Random springs in a harmonic star lattice: the zero-point energy

Atoms of mass 1 on the infinite star lattice (the 3.12.12 tiling, whose triangles are joined by link bonds) have one displacement x each. A site has 2 triangle bonds and 1 link bond. A bond costs ½K(x_i − x_j)², with K = 10 (triangle) and 1 (link). Independently, with probability 2/3, each bond has its stiffness multiplied by 4.
Bound the quantum ground-state energy per atom, e, with ħ = 1.

Bounds and ranges, including those in percent, are rounded outwards (lower ends down, upper ends up). Gaps and other percentages come from the printed bounds.

Let ξ = 1 or 4 be the factor on a bond's stiffness, so that ξ_k = ⟨ξᵏ⟩ = 3, 11, 43, 171. With D the force-constant matrix in mass-weighted coordinates, e = ½ tr √D per atom. This is 2.0113 to 2.0114 if every ξ = 1, and 4.0226 to 4.0228 if every ξ = 4. It is jointly concave in the ξ's and, as a trace norm, jointly convex in their square roots. By Jensen's inequality, the uniform crystal with ξ = 3 gives e ≤ 3.484, and that with ξ = 25/9 = ⟨√ξ⟩² gives e ≥ 3.352. The latter is also the energy of two pure domains, up to rounding.

At most μ₀ = 1 mode per atom can have ω > 0. The moments μ_k = tr Dᵏ per atom are sums over closed walks on the springs. Staying on one has the weight K(1/m_i + 1/m_j), and stepping to another at the same atom ±K/m. Using one bond j times brings a factor ξ_j:
μ₁ = 21ξ₁ = 63
μ₂ = 402ξ₂ + 240ξ₁² = 6582
μ₃ = 8004ξ₃ + 13320ξ₁ξ₂ − 1400ξ₁³ = 745932
μ₄ = 160008ξ₄ + 352320ξ₁ξ₃ + 183600ξ₂² − 68800ξ₁²ξ₂ − 8000ξ₁⁴ = 87567048

Now 2e sums ω over the modes, and μ_k sums ω²ᵏ. By Hölder's inequality, e ≤ ½√(μ₀μ₁) ≤ 3.9687 and e ≥ ½√(μ₁³/μ₂) ≥ 3.0817. Polynomials that are nonnegative for ω ≥ 0 and have no odd power beyond ω, summed over the modes, do better:
(ω − 4)²(ω − 11)²(ω² + 30ω + 269) = ω⁶ − 318ω⁴ + 46533ω² − 297000ω + 520784 ≥ 0, so 594000e ≤ 520784μ₀ + 46533μ₁ − 318μ₂ + μ₃, or e ≤ 3.5442.
ω(ω − 7)²(ω − 11)²(401ω³ + 14436ω² + 185749ω + 898128) = 401ω⁸ − 142269ω⁶ + 18816351ω⁴ − 1388304995ω² + 5325000912ω ≥ 0, so 10650001824e ≥ 1388304995μ₁ − 18816351μ₂ + 142269μ₃ − 401μ₄, or e ≥ 3.2509.

Such polynomials with n double roots need the moments up to μ_2n, and the best roots are Gauss nodes. The moments are exact, from an expansion in the fluctuations of ξ with the listed number of terms.
n | μ_2n/μ_(2n−1) | terms | e ≥ | e ≤ | gap/upper bound | seconds from n − 1 to n
2 | 117 | 51 | 3.251 | 3.538 | 8.1% | 0.001
3 | 121 | 230 | 3.306 | 3.446 | 4.1% | 0.002
4 | 122 | 934 | 3.344 | 3.426 | 2.4% | 0.003
5 | 123 | 3716 | 3.375 | 3.420 | 1.3% | 0.008
6 | 123 | 14334 | 3.386 | 3.418 | 0.94% | 0.03
8 | 124 | 208899 | 3.3964 | 3.4100 | 0.40% | 0.8
10 | 124 | 2982191 | 3.4011 | 3.4092 | 0.24% | 13
In all, 3.4011 ≤ e ≤ 3.4092.

The random mixture lies 1.4% to 1.8% above two pure domains. At other probabilities, with n = 9:
probability | μ₁ | μ₂ | e ≥ | e ≤ | excess over domains
0.1 | 27.3 | 1410.6 | 2.2257 | 2.2354 | 0.5% to 1.1%
0.25 | 36.75 | 2644.5 | 2.5492 | 2.5604 | 1.3% to 1.9%
0.5 | 52.5 | 4917 | 3.0680 | 3.0800 | 1.6% to 2.1%
0.75 | 68.25 | 7459.5 | 3.5604 | 3.5690 | 1.1% to 1.4%
0.9 | 77.7 | 9114.6 | 3.8395 | 3.8463 | 0.4% to 0.7%